¹¹⁴Sn in the d5/2–g7/2–s1/2–d3/2–h11/2 shell model with a surface delta force

¹¹⁴Sn is modelled as 14 neutrons outside an inert ¹⁰⁰Sn core, in the finite basis of the orbits 1d5/2, 0g7/2, 2s1/2, 1d3/2 and 0h11/2 at ε = 0, 0.2, 2.4, 2.6 and 3 MeV. They interact only through the surface delta force −4πA δ(Ω₁₂), with all radial integrals set to 1 and A = 0.15 MeV. Bound the ground-state energy E, the lowest of 2.5×10⁷ levels.

After allowing for any numerical error, bounds are rounded outwards (lower ones down, upper ones up). Gaps come from the printed numbers, and each set of other percentages is rounded to sum to 100%, counting any unlisted rest.

Some diagonal elements of the interaction V, in MeV:
d5/2–d5/2, J = 0, 2, 4: −0.45, −0.10, −0.04
d5/2–g7/2, J = 1…6: 0, −0.03, 0, −0.08, 0, −0.21
d5/2–s1/2, J = 2, 3: −0.18, 0
g7/2–g7/2, J = 0, 2, 4, 6: −0.60, −0.14, −0.07, −0.03
g7/2–s1/2, J = 3, 4: 0, −0.13
s1/2–s1/2, J = 0: −0.15
Between J = 0 pairs in d5/2, g7/2, s1/2, d3/2, h11/2, V ≈ [−0.45, −0.52, −0.26, −0.37, −0.64; −0.52, −0.60, −0.30, −0.42, −0.73; −0.26, −0.30, −0.15, −0.21, −0.37; −0.37, −0.42, −0.21, −0.30, −0.52; −0.64, −0.73, −0.37, −0.52, −0.90].

Average over all determinants of (d5/2)⁶ (g7/2)⁸. Pair counts times means of the unrounded V are 15·(−0.0900) for d5/2–d5/2, 48·(−0.0750) for d5/2–g7/2 and 28·(−0.0857) for g7/2–g7/2. With Σε = 1.6, this centroid gives E ≤ −5.74.

H is the sum over 91 pairs of V + (ε₁ + ε₂)/13, whose lowest eigenvalues are at least −2.165 (J = 0⁺), −1.005 (J = 2⁺), −0.539 (J = 4⁺) and −0.256 (J = 6⁺). So E ≥ 91·(−2.165) ≥ −197.02. By Yang's bound one pair state holds at most 14·20/(2·32) = 35/8 pairs, so filling the multiplets gives E ≥ (35/8)·(−2.165) + (175/8)·(−1.005) + (315/8)·(−0.539) + (203/8)·(−0.256) ≥ −59.18.

Minimizing ⟨H⟩ over two-body density matrices that obey necessary conditions gives a lower bound. Coupled to good angular momentum, the matrix has 160 entries. D, Q and G require ⟨O†O⟩ ≥ 0 for O = aa, a†a† and a†a, and T1 and T2 require ⟨O†O + OO†⟩ ≥ 0 for a†a†a† and a†a†a, in blocks labelled by the rank and parity of O. Where a row's optimum clearly violates a block not yet imposed, one is named.
conditions | blocks, largest size | E ≥ | gap | violated eigenvalue | time
D | 17, 9 | −197.00 | 7950% | G(1⁺): −6.4 | 50 ms
DQ | 34, 9 | −196.86 | 7944% | G(1⁺): −6.0 | 0.1 s
DG | 37, 14 | −6.72 | 22% | Q(0⁺): −0.039 | 0.2 s
DQG | 54, 14 | −6.68 | 20% | T2(9/2⁺): −0.025 | 0.3 s
+T1 | 81, 37 | −6.59 | 16% | T2(7/2⁺): −0.016 | 1 s
+T2 | 112, 118 | −6.41 | 8.8% | – | 17 s
From above, Hartree–Fock (0.1 s) gives −5.74 and seniority 0 (105 states, 0.2 s) gives −6.20. So −6.41 ≤ E ≤ −6.20 MeV, with the lower bound from the +T2 row, whose own certificate isn't printed. Gaps to that upper bound are shares of 2.40 MeV, the depth of V's lowest eigenvalue, and include that state's own error.

In the trial state, the DQG certificate's squares make up its gap of 0.48 MeV (G 49%, Q 28%, D 23%). Of its 20 G blocks, these matter most. Listed, from unrounded values, are the lowest eigenvalue at the DQ optimum, the MeV lost if the block is dropped, its squares' value in the trial state, and the main transitions in its leading square.
block | eigenvalue | loss | value | transitions
(1⁺) | −6.00 | 0.98 | 0.004 | 31% d5/2→d5/2, 31% h11/2→h11/2, 17% g7/2→d5/2
(3⁺) | −6.00 | 0.33 | 0.01 | 43% h11/2→h11/2, 17% d5/2→d5/2, 13% g7/2→d5/2
(3⁻) | −5.24 | 0.25 | 0.10 | 63% h11/2→d5/2, 34% h11/2→g7/2
(2⁻) | −5.24 | 0.23 | 0.06 | 97% h11/2→g7/2
(2⁺) | −6.00 | 0.063 | 0.03 | 35% g7/2→d5/2, 25% d5/2→g7/2, 9% d3/2→d5/2
(4⁻) | −5.24 | 0.060 | 0.02 | 30% h11/2→d3/2, 26% h11/2→d5/2, 25% d3/2→h11/2
(5⁺) | −6.00 | 0.036 | <0.001 | 41% h11/2→h11/2, 20% g7/2→d5/2, 16% d5/2→g7/2
(5⁻) | −5.24 | 0.036 | 0.01 | 38% h11/2→g7/2, 15% h11/2→s1/2, 14% h11/2→d3/2

The orbits' occupations (uncertified), and the number of pairs in the fullest J = 0 state, with I the total spin:
optimum | d5/2 | g7/2 | s1/2 | d3/2 | h11/2 | pairs | ⟨I²⟩
DQ | 3.00 | 4.00 | 0.82 | 1.60 | 4.58 | 91.00 | −3114.2
DQG | 5.82 | 7.73 | 0.07 | 0.12 | 0.27 | 1.23 | 0.0
+T1 | 5.83 | 7.73 | 0.07 | 0.12 | 0.26 | 1.26 | 0.1
+T2 | 5.86 | 7.79 | 0.05 | 0.09 | 0.20 | 1.22 | 0.6
Hartree–Fock | 6.00 | 8.00 | 0 | 0 | 0 | 1.00 | 0
seniority 0 | 5.89 | 7.82 | 0.05 | 0.08 | 0.17 | 1.25 | 0

With ⟨H⟩ ≤ −6.2 added, the last rung proves that the lowest state has, on average, 5.53 to 6.00 nucleons in d5/2, 7.36 to 7.98 in g7/2, 0.00 to 0.32 in s1/2, 0.00 to 0.39 in d3/2 and 0.02 to 0.58 in h11/2.